A dodecomino in the magnetic field B = 1.5

· ■ ■ · · ·
· ■ ■ ■ ■ ■
· ■ ■ ■ · ·
■ ■ · · · ·

These unit squares have the origin at the picture's lower left corner. Bound the lowest eigenvalue λ₁ of the continuum (−i∇ − A)², with curl A = B and hard walls.

Bounds, including that on |A|, are rounded outwards (lower ones down, upper ones up). Percentages come from the printed bounds.

The flux is 1.5×12/2π = 2.86 quanta. Take A = B(−0.7y + 1.4, 0.3x − 0.5).

hull corner | A/B | squared
(6, 2) | (0, 1.3) | 1.69
(6, 3) | (−0.7, 1.3) | 2.18
(3, 4) | (−1.4, 0.4) | 2.12
(1, 4) | (−1.4, −0.2) | 2
(0, 1) | (0.7, −0.5) | 0.74
(0, 0) | (1.4, −0.5) | 2.21
(2, 0) | (1.4, 0.1) | 1.97

So |A| ≤ 1.49B, and by the triangle inequality no √λₙ moves faster than 1.49 per unit of B. If the bound so carried for level n exceeds Ritz value n − 1, Lehmann–Goerisch restores tight lower bounds below n. Each step thus spends at least one level. At B = 0, where Lehmann–Goerisch starts the chain from Liu's bound on a higher level, 2.6545 ≤ λ₁ ≤ 2.6548. Each row carries one bound to the next field, checks it against the Ritz value below it, and encloses λ₁ there.

at the old B | new B | carried bound | Ritz | λ₁
λ₂₅ ≥ 35.70 | 0.03 | (√35.70 − 0.0447)² ≥ 35.16 | λ₂₄ ≤ 34.73 | 2.654 to 2.655
λ₂₄ ≥ 34.41 | 0.11 | (√34.41 − 0.1192)² ≥ 33.02 | λ₂₃ ≤ 32.51 | 2.655 to 2.657
λ₂₃ ≥ 32.19 | 0.15 | (√32.19 − 0.0596)² ≥ 31.51 | λ₂₂ ≤ 31.06 | 2.657 to 2.658
λ₂₂ ≥ 30.84 | 0.16 | (√30.84 − 0.0149)² ≥ 30.67 | λ₂₁ ≤ 30.13 | 2.657 to 2.658
λ₂₀ ≥ 29.36 | 0.19 | (√29.36 − 0.0447)² ≥ 28.87 | λ₁₉ ≤ 28.61 | 2.658 to 2.660
λ₁₉ ≥ 28.41 | 0.28 | (√28.41 − 0.1341)² ≥ 26.99 | λ₁₈ ≤ 26.62 | 2.663 to 2.665
λ₁₈ ≥ 26.45 | 0.34 | (√26.45 − 0.0894)² ≥ 25.53 | λ₁₇ ≤ 25.24 | 2.668 to 2.669
λ₁₇ ≥ 25.11 | 0.41 | (√25.11 − 0.1043)² ≥ 24.07 | λ₁₆ ≤ 23.90 | 2.674 to 2.675
λ₁₆ ≥ 23.78 | 0.44 | (√23.78 − 0.0447)² ≥ 23.34 | λ₁₅ ≤ 23.05 | 2.677 to 2.678
λ₁₅ ≥ 22.87 | 0.61 | (√22.87 − 0.2533)² ≥ 20.51 | λ₁₄ ≤ 20.40 | 2.698 to 2.699
λ₁₄ ≥ 20.31 | 0.64 | (√20.31 − 0.0447)² ≥ 19.90 | λ₁₃ ≤ 19.71 | 2.702 to 2.704
λ₁₃ ≥ 19.62 | 0.69 | (√19.62 − 0.0745)² ≥ 18.96 | λ₁₂ ≤ 18.81 | 2.710 to 2.711
λ₁₂ ≥ 18.76 | 0.82 | (√18.76 − 0.1937)² ≥ 17.11 | λ₁₁ ≤ 17.03 | 2.733 to 2.735
λ₁₁ ≥ 16.91 | 0.92 | (√16.91 − 0.149)² ≥ 15.70 | λ₁₀ ≤ 15.60 | 2.754 to 2.755
λ₁₀ ≥ 15.51 | 0.98 | (√15.51 − 0.0894)² ≥ 14.81 | λ₉ ≤ 14.72 | 2.767 to 2.768
λ₉ ≥ 14.63 | 1.11 | (√14.63 − 0.1937)² ≥ 13.18 | λ₈ ≤ 13.08 | 2.799 to 2.800
λ₈ ≥ 13.02 | 1.2 | (√13.02 − 0.1341)² ≥ 12.07 | λ₇ ≤ 11.97 | 2.823 to 2.824
λ₇ ≥ 11.92 | 1.29 | (√11.92 − 0.1341)² ≥ 11.01 | λ₆ ≤ 10.91 | 2.849 to 2.850
λ₆ ≥ 10.81 | 1.37 | (√10.81 − 0.1192)² ≥ 10.04 | λ₅ ≤ 9.948 | 2.874 to 2.875
λ₅ ≥ 9.865 | 1.41 | (√9.865 − 0.0596)² ≥ 9.494 | λ₄ ≤ 9.341 | 2.886 to 2.888
λ₄ ≥ 9.254 | 1.5 | (√9.254 − 0.1341)² ≥ 8.456 | λ₃ ≤ 6.939 | 2.91707 to 2.91741

After 21 steps with 1711 quintic functions (10 s), 2.91707 ≤ λ₁ ≤ 2.91741, a width of 0.13% of the magnetic shift, which is about 2.91741 − 2.6545 = 0.26291. Also 5.121 ≤ λ₂ ≤ 5.122 and 6.934 ≤ λ₃ ≤ 6.939. The Landau bound λ₁ ≥ B reaches 51% of λ₁, and the diamagnetic bound, which is the field-free 2.6545, reaches 91%. Uncertified, the field-free state has the position covariance C ≈ [0.287, −0.045; −0.045, 0.271], so its shift B² det C/tr C ≈ 0.305 in the best linear gauge is 1.16 times the true one.